Checking a proposed bound for six Pauli strings on five qubits

Each site has a spin ½ with Pauli matrices X, Y, Z, and a string is a product of these. A bound on the lowest eigenvalue E₀ is claimed by adding the numbered lines. Is the proof sound, and is the claim true?
  (a) H = −Z₁ − X₁X₃ + X₂X₄ + Y₃X₅ − Z₂Z₃X₄ + Z₂Y₃X₄
    (1) −Z₁ ≥ −1
    (2) −X₁X₃ − Z₂Z₃X₄ + Y₃X₅ ≥ −√3, as these anticommute
    (3) X₂X₄ + Z₂Y₃X₄ ≥ −√2, as these anticommute
    Claim: E₀ ≥ −1 − √2 − √3
  (b) H = −2Z₁ − 3X₁X₃ − X₂X₄ + 4Y₃X₅ + 4Z₂Z₃X₄ + 2Z₂Y₃X₄
    (1) −2Z₁ ≥ −2
    (2) −3X₁X₃ + 4Z₂Z₃X₄ + 2Z₂Y₃X₄ + 4Y₃X₅ ≥ −3√5, as these anticommute
    (3) −X₂X₄ ≥ −1
    Claim: E₀ ≥ −3 − 3√5
  (c) H = 2Z₁ − 2X₁X₃ + X₂X₄ − 2Y₃X₅ + 2Z₂Z₃X₄ − 2Z₂Y₃X₄
    (1) 2Z₁ ≥ −2
    (2) −2X₁X₃ + 2Z₂Z₃X₄ − 2Y₃X₅ ≥ −2, as when one string is ±1 the rest have mean 0
    (3) X₂X₄ − 2Z₂Y₃X₄ ≥ −√5, as these anticommute
    Claim: E₀ ≥ −4 − √5
  (d) H = −3Z₁ + X₁X₃ − 3X₂X₄ + 3Y₃X₅ + 3Z₂Z₃X₄ + Z₂Y₃X₄
    (1) −3Z₁ ≥ −3
    (2) X₁X₃ + 3Z₂Z₃X₄ + Z₂Y₃X₄ + 3Y₃X₅ ≥ −2√5, as these anticommute
    (3) −3X₂X₄ ≥ −3
    Claim: E₀ ≥ −6 − 2√5

Proved bounds are rounded outwards (lower ones down, upper ones up). Percentages come from the rounded numbers as printed.

(a) Line by line:
(1) (−Z₁)² = 1, so the minimum is −1.
(2) (−X₁X₃ − Z₂Z₃X₄ + Y₃X₅)² = 3, so the minimum is −√3.
(3) (X₂X₄ + Z₂Y₃X₄)² = 2, so the minimum is −√2.
The left sides add up to H. So the proof is sound, and E₀ ≥ −1 − √2 − √3 ≥ −4.1463.

For an upper bound, start from the uniform mixture with Z₁ = 1, X₂X₄ = Y₃X₅ = −1. With c = cos θ and s = sin θ, U = exp(iθG/2) has U†PU = cP + i·sPG if P anticommutes with G. Apply U in turn for
  G = Y₂Y₃, c₁ = 21/29, s₁ = 20/29
  G = Z₂X₃X₄X₅, c₂ = 12/13, s₂ = 5/13
  G = Y₁X₃, c₃ = 24/25, s₃ = −7/25
Only products of the fixed strings have nonzero means in the starting state, so ⟨Z₁⟩ = c₃ = 24/25, ⟨X₁X₃⟩ = −s₃ = 7/25, ⟨X₂X₄⟩ = −c₁c₂ = −252/377, ⟨Y₃X₅⟩ = −c₂c₃ = −288/325, ⟨Z₂Z₃X₄⟩ = s₂c₃ = 24/65, ⟨Z₂Y₃X₄⟩ = −s₁c₂c₃ = −1152/1885. This gives ⟨H⟩ = −24/25 − 7/25 − 252/377 − 288/325 − 24/65 − 1152/1885 ≤ −3.7749.

Hence −4.1463 ≤ E₀ ≤ −3.7749, a gap of 9.8% of the trial energy's depth below the spectrum's mean (at 0). Numerically (uncertified) E₀ ≈ −3.7915, so the lower bound has 96% of the slack.

(b) Line by line:
(1) (−2Z₁)² = 4, so the minimum is −2.
(2) Z₂Y₃X₄ and Y₃X₅ commute, and leave the cross term 2(2Z₂Y₃X₄)(4Y₃X₅) = 16Z₂X₄X₅. The square is 45 + 16Z₂X₄X₅, so the minimum is −√61, not −3√5.
(3) (−X₂X₄)² = 1, so the minimum is −1.
The left sides add up to H. With line (2) corrected, the argument proves only E₀ ≥ −2 − √61 − 1 = −3 − √61 ≥ −10.8103, against the claimed −3 − 3√5 ≈ −9.7082.

For an upper bound, start from the uniform mixture with Z₁ = X₂X₄ = 1, Y₃X₅ = −1. Apply U in turn for
  G = Y₂Z₃, c₁ = 4/5, s₁ = −3/5
  G = Y₂Y₃, c₂ = 3/5, s₂ = −4/5
  G = Y₁X₃, c₃ = 24/25, s₃ = −7/25
Then ⟨Z₁⟩ = c₃ = 24/25, ⟨X₁X₃⟩ = −s₃ = 7/25, ⟨X₂X₄⟩ = c₁c₂ = 12/25, ⟨Y₃X₅⟩ = −c₁c₃ = −96/125, ⟨Z₂Z₃X₄⟩ = s₁c₃ = −72/125, ⟨Z₂Y₃X₄⟩ = c₁s₂c₃ = −384/625. This gives ⟨H⟩ = −2·(24/25) − 3·(7/25) − 12/25 + 4·(−96/125) + 4·(−72/125) + 2·(−384/625) = −9.8448. That is below the claimed bound, so the claim is false.

Hence −10.8103 ≤ E₀ ≤ −9.8448, a gap of 9.8% of the trial energy's depth below the spectrum's mean (at 0). Numerically E₀ ≈ −9.9039, so the lower bound has 94% of the slack.

(c) Line by line:
(1) (2Z₁)² = 4, so the minimum is −2.
(2) (−2X₁X₃ + 2Z₂Z₃X₄ − 2Y₃X₅)² = 12, so the minimum is −2√3, not −2. It is reached where no one string is ±1.
(3) (X₂X₄ − 2Z₂Y₃X₄)² = 5, so the minimum is −√5.
The left sides add up to H. With line (2) corrected, the argument proves only E₀ ≥ −2 − 2√3 − √5 ≥ −7.7002, against the claimed −4 − √5 ≈ −6.2361.

For an upper bound, start from the uniform mixture with Z₁ = X₂X₄ = −1, Y₃X₅ = 1. Apply U in turn for
  G = Y₂Y₃, c₁ = 3/5, s₁ = −4/5
  G = Z₂X₃X₄X₅, c₂ = 12/13, s₂ = 5/13
  G = Y₁X₃, c₃ = 24/25, s₃ = 7/25
Then ⟨Z₁⟩ = −c₃ = −24/25, ⟨X₁X₃⟩ = s₃ = 7/25, ⟨X₂X₄⟩ = −c₁c₂ = −36/65, ⟨Y₃X₅⟩ = c₂c₃ = 288/325, ⟨Z₂Z₃X₄⟩ = −s₂c₃ = −24/65, ⟨Z₂Y₃X₄⟩ = −s₁c₂c₃ = 1152/1625. This gives ⟨H⟩ = 2·(−24/25) − 2·(7/25) − 36/65 − 2·(288/325) + 2·(−24/65) − 2·(1152/1625) ≤ −6.9624. That is below the claimed bound, so the claim is false.

Hence −7.7002 ≤ E₀ ≤ −6.9624, a gap of 11% of the trial energy's depth below the spectrum's mean (at 0). Numerically E₀ ≈ −7.0060, so the lower bound has 94% of the slack.

(d) Line by line:
(1) (−3Z₁)² = 9, so the minimum is −3.
(2) Z₂Y₃X₄ and Y₃X₅ commute, and leave the cross term 2(Z₂Y₃X₄)(3Y₃X₅) = 6Z₂X₄X₅. The square is 20 + 6Z₂X₄X₅, so the minimum is −√26, not −2√5.
(3) (−3X₂X₄)² = 9, so the minimum is −3.
The left sides add up to H. With line (2) corrected, the argument proves only E₀ ≥ −3 − √26 − 3 = −6 − √26 ≥ −11.0991, against the claimed −6 − 2√5 ≈ −10.4721.

For an upper bound, take these blocks side by side (unnormalized, with Z = 1 on ↑):
  |↑⟩ on site 1, with ⟨X₁⟩ = 0, ⟨Z₁⟩ = 1
  3|↑↑⟩ + 5i|↑↓⟩ + 7|↓↑⟩ + 4i|↓↓⟩ on sites 2 and 3, with ⟨X₂⟩ = 82/99, ⟨X₃⟩ = 0, ⟨Y₃⟩ = 86/99, ⟨Z₂Y₃⟩ = −26/99, ⟨Z₂Z₃⟩ = −49/99
  |↑⟩ + |↓⟩ on site 4, with ⟨X₄⟩ = 1
  |↑⟩ − |↓⟩ on site 5, with ⟨X₅⟩ = −1
A term's mean is the product of its parts' means in the blocks. This gives ⟨H⟩ = −3 − 3·(82/99) + 3·(86/99)·(−1) + 3·(−49/99) − 26/99 = −974/99 ≤ −9.8383. That does not contradict the claim.

On any set of mutually anticommuting strings P, Σ⟨P⟩² ≤ 1, because the operator Σ⟨P⟩P has the mean Σ⟨P⟩² and squares to that same number. These inequalities can be added with weights. The weighted sets
  1 × {Z₁, X₁X₃}
  1 × {X₂X₄, Z₂Z₃X₄, Z₂Y₃X₄}
  1 × {X₁X₃, Y₃X₅, Z₂Z₃X₄}
add up to ⟨Z₁⟩² + 2⟨X₁X₃⟩² + ⟨X₂X₄⟩² + ⟨Y₃X₅⟩² + 2⟨Z₂Z₃X₄⟩² + ⟨Z₂Y₃X₄⟩² ≤ 3. By Cauchy–Schwarz, with each squared coupling divided by its coefficient in that sum,
  ⟨H⟩² ≤ 3·(9 + 1/2 + 9 + 9 + 9/2 + 1) = 99,
so E₀ ≥ −3√11 ≥ −9.9499. The claim is true, though its proof was not sound.

Hence −9.9499 ≤ E₀ ≤ −9.8383, a gap of 1.1% of the trial energy's depth below the spectrum's mean (at 0). Numerically E₀ ≈ −9.9258, so the upper bound has 78% of the slack.